A donor in a parabolic well and a parallel magnetic field

The confinement has ω_x = 0.1, and B = 0.2 lies along z. In effective atomic units and without spin, H = ½(p + A)² + 0.005x² − 1/r, with A = (0, 0.2x, 0). Enclose E, the second level with even parity under (x, y) → (−x, −y) and even parity under z → −z, in the 3D continuum.

Bounds, including intermediate ones, are rounded outwards (lower ones down, upper ones up). Gaps and percentages come from the printed numbers.

Expanded, H = H₀ − 1/r with H₀ = ½p² + 0.025x² + 0.2x p_y. Its normal modes have Ω⁴ − 0.05Ω² = 0, or Ω = 0 and 0.2236, and motion along z is free. So its spectrum in the sector starts at E₀ ≈ 0.1118.

Giving 0.095p² to the attraction puts its level n = 2 at −0.125/0.19. Then H₀ − 0.095p² has Ω⁴ − 0.0405Ω² = 0, or Ω = 0 and 0.2012, so it's at least 0.1006. Together, E ≥ −0.5573.

To prove E ≥ ε, show that H − ε has at most one negative eigenvalue. For a share t of the kinetic energy, write H − ε = [t(p² + λ²)/2 − 1/r] + W. The bracket is diagonal in the Sturmians, which are Coulomb functions with the common exponent λ and ⟨1/r⟩ = 1. Its entries are tλn − 1, with n = radial nodes + ℓ + 1, so only the first few are negative. If W ≥ 0, then W ≥ WP(PWP)⁻¹PW for any projector P (Aronszajn), and with P on a few Sturmians that leaves a finite matrix. For one function φ, with w = ⟨s, Wφ⟩ on each Sturmian s, the determinant changes sign, so that one negative eigenvalue is lifted, if ⟨φ, Wφ⟩ + Σw²/(tλn − 1) < 0. Sturmians left out of a table have w = 0.

Take t = 0.19, λ = 2 and ε = −0.28. Then H₀ − 0.095p² has Ω⁴ − 0.0405Ω² = 0, or Ω = 0 and 0.20125, so it's at least 0.10062. That is at least ε + tλ²/2 = 0.1, so W ≥ 0. For the single Sturmian φ with nℓ, m = 2s, 0,
  Wφ = [3.24/r − 1.72 + 0.025x² + 0.2x p_y]φ.
The table has each operator's element between s and φ at λ = 1. By scaling, w is their sum with the weights −1.72/2 = −0.86, 0.025/2³ = 0.003125 and 0.2/2 = 0.1, plus 3.24 for s = φ.
s (nℓ, m) | overlap | x² | x p_y | w | tλn − 1 | w²/(tλn − 1)
1s, 0 | −√2/2 | −3√2/2 | 0 | 0.6015 | −0.62 | −0.5836
2s, 0 | 2 | 7 | 0 | 1.542 | −0.24 | −9.907
3s, 0 | −√6/2 | −4√6 | 0 | 1.023 | 0.14 | 7.475
3d, 2 | 0 | −15√2/4 | −√2/2 | −0.08728 | 0.14 | 0.05441
3d, 0 | 0 | 5√3/2 | 0 | 0.01353 | 0.14 | 0.0013
3d, −2 | 0 | −15√2/4 | √2/2 | 0.05414 | 0.14 | 0.02094
4s, 0 | 0 | 9√2/2 | 0 | 0.01989 | 0.52 | 7.6e-4
4d, 2 | 0 | 3√3 | √3/2 | 0.1028 | 0.52 | 0.02032
4d, 0 | 0 | −3√2 | 0 | −0.01326 | 0.52 | 3.4e-4
4d, −2 | 0 | 3√3 | −√3/2 | −0.07036 | 0.52 | 0.0095
5s, 0 | 0 | −√10/2 | 0 | −0.004941 | 0.9 | 2.7e-5
5d, 2 | 0 | −√42/4 | 0 | −0.005063 | 0.9 | 2.8e-5
5d, 0 | 0 | √7/2 | 0 | 0.004134 | 0.9 | 1.9e-5
5d, −2 | 0 | −√42/4 | 0 | −0.005063 | 0.9 | 2.8e-5
The last column and ⟨φ, Wφ⟩ = 1.542 add up to −1.4 < 0. That lifts one of the two negative eigenvalues, so E ≥ −0.28.

Now P takes all Sturmians with n ≤ N. The upper bound is Rayleigh–Ritz's in the same shells, with its own λ, and both are checked in interval arithmetic.
N | functions | λ | t | lower | upper | gap/binding | seconds, given λ
2 | 2 | 1.7 | 0.2 | −0.19 | 0.09 | 1.7 | 0.01
3 | 6 | 1.4 | 0.2 | −0.097 | −0.002 | 0.59 | 0.02
5 | 19 | 1.4 | 0.167 | −0.063 | −0.036 | 0.17 | 0.02
7 | 44 | 1.4 | 0.16 | −0.0544 | −0.0452 | 0.057 | 0.02
10 | 110 | 1.4 | 0.155 | −0.0503 | −0.04809 | 0.014 | 0.09
14 | 280 | 1.2 | 0.2 | −0.04886 | −0.048639 | 0.0014 | 0.4
17 | 489 | 1.5 | 0.135 | −0.048700 | −0.048673 | 1.7e-4 | 3
With E₀ ≈ 0.1118034, the binding energy obeys 0.160476 ≤ E₀ − E ≤ 0.160504, and relative gaps use its lower end. The earlier lower bounds fall short of the best upper one by 317% (shared kinetic energy) and 144% (one-function projection).

Perturbation theory from −1/8 adds 0.35 at first order, and −77/75 (ℓ = 0) and −361/150 (ℓ = 2) at second order. Its total, −3.21, is below the best lower bound by 1970% of the binding energy.

Keeping only the lowest angular momenta, at N = 14 and the same λ, with t searched afresh:
max ℓ | its weight in ψ at N = 17 (uncertified) | lower | upper
0 | 0.5032 | none found | 0.064
2 | 0.4247 | −0.089 | −0.023
4 | 0.0616 | −0.0573 | −0.0426
6 | 0.0087 | −0.0517 | −0.0471
8 | 0.0015 | −0.0498 | −0.04825

The best Ritz function's moments (uncertified) are ⟨1/r⟩ ≈ 0.242, ⟨x²⟩ ≈ 3.81, ⟨y²⟩ ≈ 16.2, ⟨z²⟩ ≈ 9.38 and ⟨L_z⟩ ≈ −0.418.

Other levels, bounded the same way:
sector | level | lower | upper | level − E ≥ | ≤
even m, odd in z | 1 | −0.07169 | −0.07166 | −0.02302 | −0.02296
odd m, even in z | 1 | −0.12671 | −0.12669 | −0.07804 | −0.07799
odd m, odd in z | 1 | −0.00335 | −0.00304 | 0.04532 | 0.04566
even m, even in z | 1 | −0.48588 | −0.48584 | −0.43721 | −0.43714

Varying B:
B | E₀ | binding at least | at most
0.07 | 0.06103 | 0.14170 | 0.14172
0.14 | 0.08602 | 0.14830 | 0.14835
0.2 | 0.1118 | 0.16047 | 0.16051
0.28 | 0.1487 | 0.18535 | 0.18612